Sums of squares for the gap of a 6-state chain with a matrix-product ground state

On an infinite chain with the states |0⟩, |1⟩, |2⟩, |3⟩, |4⟩, |5⟩, Ω has amplitudes ⋯A(s₁)A(s₂)⋯, where
A(0) = [[0,0,0], [0,0,0], [1,0,0]]
A(1) = [[0,0,1], [0,0,0], [0,0,0]]
A(2) = [[0,0,0], [2,0,0], [0,0,0]]
A(3) = [[0,0,0], [2,0,0], [0,1,0]]
A(4) = [[1,0,0], [0,1,0], [0,0,1]]
A(5) = [[0,1,0], [0,0,2], [0,0,0]]
In H = Σhᵢ, each h = 3P₁ + 3P₂ + P₃ + P₄ + P₅ + P₆ acts on 2 adjacent sites. The P's project on the spans of these orthogonal vectors (squared norms in brackets):
P₁: φ₁ = |00⟩ (1); φ₂ = |02⟩ (1); φ₃ = |03⟩ (1); φ₄ = |11⟩ (1); φ₅ = |12⟩ (1); φ₆ = |15⟩ (1); φ₇ = |20⟩ (1); φ₈ = |22⟩ (1); φ₉ = |23⟩ (1); φ₁₀ = |30⟩ (1); φ₁₁ = |51⟩ (1)
P₂: φ₁₂ = |25⟩ + |52⟩ − |53⟩ (3); φ₁₃ = 2|10⟩ + |35⟩ − 2|44⟩ (9); φ₁₄ = 2|01⟩ − 2|10⟩ − 2|44⟩ + |52⟩ + |53⟩ (14); φ₁₅ = 90|01⟩ + 50|10⟩ + 42|25⟩ − 56|35⟩ + 22|44⟩ − 39|52⟩ + 3|53⟩ (17514)
P₃: φ₁₆ = |04⟩ − |40⟩ (2); φ₁₇ = |32⟩ − |33⟩ (2); φ₁₈ = 2|04⟩ − |32⟩ − |33⟩ + 2|40⟩ (10)
P₄: φ₁₉ = |24⟩ − |42⟩ (2); φ₂₀ = |34⟩ − |43⟩ (2); φ₂₁ = |24⟩ + |42⟩ − 2|50⟩ (6); φ₂₂ = 6|05⟩ + 2|24⟩ − 3|34⟩ + 2|42⟩ − 3|43⟩ + 2|50⟩ (66)
P₅: φ₂₃ = |21⟩ − |31⟩ (2); φ₂₄ = |45⟩ − |54⟩ (2); φ₂₅ = 2|13⟩ + |21⟩ + |31⟩ − |45⟩ − |54⟩ (8)
P₆: φ₂₆ = |14⟩ − |41⟩ (2); φ₂₇ = |14⟩ + |41⟩ − |55⟩ (3)
Bound the bulk gap Δ.

All bounds are rounded outwards (lower ones down, upper ones up). The percentage width comes from the printed bounds, as does the factor after “at least”, which is rounded down.

The entries of A(s₁)A(s₂) give the 2-site states that occur in Ω:
(1,1): |10⟩ + |44⟩ + 2|52⟩ + 2|53⟩
(1,2): |13⟩ + |45⟩ + |54⟩
(1,3): |14⟩ + |41⟩ + 2|55⟩
(2,1): 2|24⟩ + 2|34⟩ + 2|42⟩ + 2|43⟩ + 2|50⟩
(2,2): 2|25⟩ + 2|35⟩ + |44⟩ + 2|53⟩
(2,3): 2|21⟩ + 2|31⟩ + 2|45⟩ + 2|54⟩
(3,1): |04⟩ + 2|32⟩ + 2|33⟩ + |40⟩
(3,2): |05⟩ + |34⟩ + |43⟩
(3,3): |01⟩ + 2|35⟩ + |44⟩
They span 9 of 36 dimensions. Products of length 2 span all 3×3 matrices and 3 sites have exactly 9 zero-energy states. So on any longer stretch those differ only by their end indices, and Ω is the infinite chain's only one.

The transfer map E(X) = ΣA(s)XA(s)ᵀ is [[1,1,1], [8,1,4], [1,1,1]] on X₁₁,X₂₂,X₃₃, [[1,2], [2,1]] on X₁₂,X₂₃ (likewise transposed) and 1 on X₁₃ (likewise transposed). From (x + 2)(x + 1)²x(x − 1)²(x − 3)²(x − 5) = 0 its top eigenvalue is λ = 5, with left eigenvector L = diag(12, 5, 8) and right R = diag(1, 3, 1). The next in modulus is 3, so the correlation length is 1.96.

Upper bound. Superpose, with phases zˣ = e^(ikx), the states in which site x has B in place of A, where B(0) = 0, B(1) = e₁₂ + 2e₂₃, B(2) = 0, B(3) = 0, B(4) = 2e₂₁ + e₃₂, B(5) = 4e₂₂ in matrix units eᵢⱼ. A term of H feels only the copies with B under it, and each φ with N ≠ 0 contributes:
φ | N = ⟨φ|BA + zAB⟩ | weight × tr(N†LNR)/‖φ‖²
φ₅ | 2e₁₁ | 144
φ₆ | 2e₁₃ | 144
φ₁₁ | 2ze₁₃ | 144
φ₁₃ | −4ze₂₁ + (−2+2z)e₃₂ | 272/3 − 64 cos k
φ₁₄ | (8−4z)e₂₁ − 2e₃₂ | 744/7 − (480/7) cos k
φ₁₅ | (−144+44z)e₂₁ + (22−112z)e₃₂ | 72.976 − (30272/973) cos k
φ₁₉ | −2e₃₁ | 16
φ₂₀ | (−2+2z)e₃₁ | 32 − 32 cos k
φ₂₁ | 2e₃₁ | 16/3
φ₂₂ | (−2−6z)e₃₁ | 160/33 + (32/11) cos k
φ₂₃ | −2ze₃₃ | 16
φ₂₄ | −2ze₁₁ + (−2+2z)e₂₂ + 2e₃₃ | 100 − 60 cos k
φ₂₅ | (4−2z)e₁₁ + (−2−2z)e₂₂ + (−2+2z)e₃₃ | 53 − 17 cos k
φ₂₆ | e₁₂ − 2ze₂₃ | 28
φ₂₇ | (1−2z)e₁₂ + (−4+2z)e₂₃ | 280/3 − (224/3) cos k
The sum 1050.44 − 344.441 cos k, over λ²tr(LR) = 875, is the energy per site: 0.8069 at k = 0. Copies 0,1,2,3 sites apart overlap by 68/35, 68/175, 464/875, 0.259, and the Fourier sum of all overlaps is the squared norm per site, 538/105. So Δ ≤ 0.158. The single mode Σₓe^(ikx)(Oₓ − ⟨O⟩)Ω with O = |5⟩⟨4| and k = 0 gives 0.617. Optimizing B on 1, 2 sites (45, 270 parameters, 0.3 s) gives Δ ≤ 0.147, 0.116 at k = 0.

Lower bounds. Let εₘ be the least nonzero level of m consecutive terms with open ends. Terms more than 1 apart commute, so their products are ≥ 0, and ‖h‖ ≤ 3. Squaring the block and adding its translates, as Knabe did, then gives Δ ≥ (mεₘ − 3)/(m − 1), which no length below makes positive. More flexibly, a semidefinite program makes Σᵢⱼhᵢhⱼ/(m − |i − j|) − γΣhᵢ/m + Y⊗1 − 1⊗Y ≥ 0 on the block, where Y acts on the excited states of m − 1 terms, within each class of strings that they connect. Over all translates Y cancels and only distant products are missing, so H² ≥ γH and Δ ≥ γ.
m | largest matrix | εₘ ≥ | unknowns in Y | γ | seconds
2 | 35 | 0.2673 | 46 | fails (≈ −0.83) | 0.1
3 | 182 | 0.2395 | 2325 | 0.0484 | 9

What mattered at m = 3. Each version of that inequality is limited by a worst block state (uncertified), whose products at distance 0, 1, … add up to about the best γ, in units of its energy. With Y = 0 it has 20, 49, 31% of its energy on successive terms, whereas Y forces equal shares.
version | % of its energy in the leading parts of h | products by distance | γ
Y = 0 | P₁: 31, P₂: 29, P₅: 17, P₄: 11, the rest: 12 | 2.195, −2.861, 0.122 | none
no products beyond distance 1 | P₁: 31, P₂: 27, P₅: 24, P₆: 11, the rest: 7 | 2.146, −2.652 | none
full | P₁: 29, P₅: 23, P₂: 21, P₆: 13, the rest: 14 | 2.0104, −2.1235, 0.1615 | 0.0484
The best trial state puts 30, 22, <1, 8, 26, 14% of its energy in P₁, P₂, P₃, P₄, P₅, P₆.

So 0.0484 ≤ Δ ≤ 0.116, a width of 58% of the upper bound. The level ε₃ exceeds Δ by a factor of at least 2.0. A ring of 5 sites has gap 0.110 (uncertified).